Electron capture from hydrogen (n = 3) into F⁸⁺ (n = 17)

An electron in ℝ³ has H = −½Δ − 9/r_A − 1/r_B in atomic units, with A and B fixed R apart. In ξ = (r_A+r_B)/R and η = (r_B−r_A)/R, the level 18wπ of FH⁹⁺ has axial angular momentum m = 1, no node in ξ and 16 nodes in η, and 19xπ has one more in η (the names are those of the united atom). How close do their energies E come for 80 ≤ R ≤ 100?

Bounds are rounded outwards (lower ones down, upper ones up). Percentages and the tables' bounds on the gap come from the printed numbers.

A's n = 17 parabolic state with n₁ = 0, n₂ = 15 has E ≈ −0.1401 − 1/R − 85/(2R²) − 1895/R³, and B's n = 3 state with n₂ = 1 has E ≈ −1/18 − 9/R − 81/(2R²) + 81/R³. To order 1/R these uncertified curves meet at 8/(220/2601) = 94.6, and with all their terms at 91.5. Their combinations have 15 + 1 = 16 or 17 nodes in η.

With E = −2p²/R², 2r_Ar_B(H−E) is the sum of X = −∂(ξ²−1)∂ + 1/(ξ²−1) + p²(ξ²−1) − 10Rξ on ξ > 1 and Y = −∂(1−η²)∂ + 1/(1−η²) + p²(1−η²) − 8Rη on |η| < 1. Both levels use X's lowest eigenvalue α, with Y's 17th or 18th β. Those never coincide, so 18wπ and 19xπ can't cross. As α + β grows with p and vanishes at a level, the level is above a trial energy exactly when α + β > 0 there. On Laguerre and Legendre series, X and Y are diagonal plus a sum of squares. Dropping the squares beyond a cut gives exact floors under α and β, and zeroing the coefficients beyond it gives ceilings.
At R = 90 and p = 25.6, 18wπ has α ≤ −838 and β ≤ 835, so α + β ≤ −3, and 19xπ has α ≥ −838.1 and β ≥ 838.8, so α + β ≥ 0.7. In Y, 655.4(1−η²) − 720.0η crests at η = −0.55 with the value 853.1, 19.1 above 18wπ's β ≈ 834.0, so the electron has to tunnel from B to A.

At 90, cuts at N Laguerre and L Legendre terms give:
N | L | 18wπ | 19xπ | apart by at least | time
3 | 30 | [−0.375, −0.155] | [−0.310, −0.145] | overlap | 30 ms
3 | 33 | [−0.245, −0.161] | [−0.226, −0.152] | overlap | 30 ms
4 | 36 | [−0.200, −0.162] | [−0.179, −0.157] | overlap | 40 ms
4 | 39 | [−0.1653, −0.1626] | [−0.1620, −0.1608] | 0.0006 | 40 ms
4 | 42 | [−0.16333, −0.16305] | [−0.16160, −0.16138] | 0.00145 | 40 ms
5 | 46 | [−0.16311, −0.16310] | [−0.16142, −0.16141] | 0.00168 | 40 ms

From 80 to 100 the two trade places. The last column has each one's probability (uncertified) of being on B's side of the crest in Y's potential.
R | 18wπ | 19xπ | gap ≤ | on B
80 | [−0.1767, −0.1766] | [−0.1682, −0.1681] | 0.0086 | 0.81, 0.19
85 | [−0.1694, −0.1693] | [−0.1650, −0.1649] | 0.0045 | 0.79, 0.20
88 | [−0.1653, −0.1652] | [−0.1630, −0.1629] | 0.0024 | 0.64, 0.33
90 | [−0.163101, −0.163100] | [−0.161413, −0.161412] | 0.00169 | 0.30, 0.67
92 | [−0.1617, −0.1616] | [−0.1594, −0.1593] | 0.0024 | 0.06, 0.91
95 | [−0.1602, −0.1601] | [−0.1559, −0.1558] | 0.0044 | 0.01, 0.96
100 | [−0.1582, −0.1581] | [−0.1505, −0.1504] | 0.0078 | <0.01, 0.98

A table says nothing between its rows, but the product RE falls as R grows, by the virial theorem. So on a stretch [x, y] the gap is at least (y × 19xπ's floor at y − x × 18wπ's ceiling at x)/y. For instance,
on [95.7, 100], (95.7×0.1598 − 100×0.1505)/100 ≥ 0.00242;
on [93.3, 95.7], (93.3×0.1609 − 95.7×0.1551)/95.7 ≥ 0.00176;
on [92, 93.3], (92×0.1616 − 93.3×0.1579)/93.3 ≥ 0.00144;
on [90.41, 91.08], (90.41×0.16275 − 91.08×0.16033)/91.08 ≥ 0.00122;
on [89.82, 90.41], (89.82×0.16326 − 90.41×0.16102)/90.41 ≥ 0.00117;
on [89.2, 89.82], (89.2×0.16388 − 89.82×0.16158)/89.82 ≥ 0.00116;
on [80.1, 84.9], (80.1×0.1765 − 84.9×0.1651)/84.9 ≥ 0.00142;
on [80, 80.1], (80×0.1766 − 80.1×0.1681)/80.1 ≥ 0.00827.
12 stretches prove a gap of at least 0.00100, 25 stretches (1.5 s) prove 0.00155, and 54 stretches (3.4 s) prove 0.00166. So the least gap is in [0.00166, 0.00169], which fixes it to 1.8%; its top end is 3.0% of hydrogen's n = 3 binding energy.

The slopes of the two series differ by 8/R² − 4/R³ − 5927/R⁴ = 0.000892 at R = 90.0. With that, Landau–Zener theory (no bound) gives even odds of capture in one passage at the radial speed π(0.00169)²/(2 ln 2 × 0.000892) = 0.0073.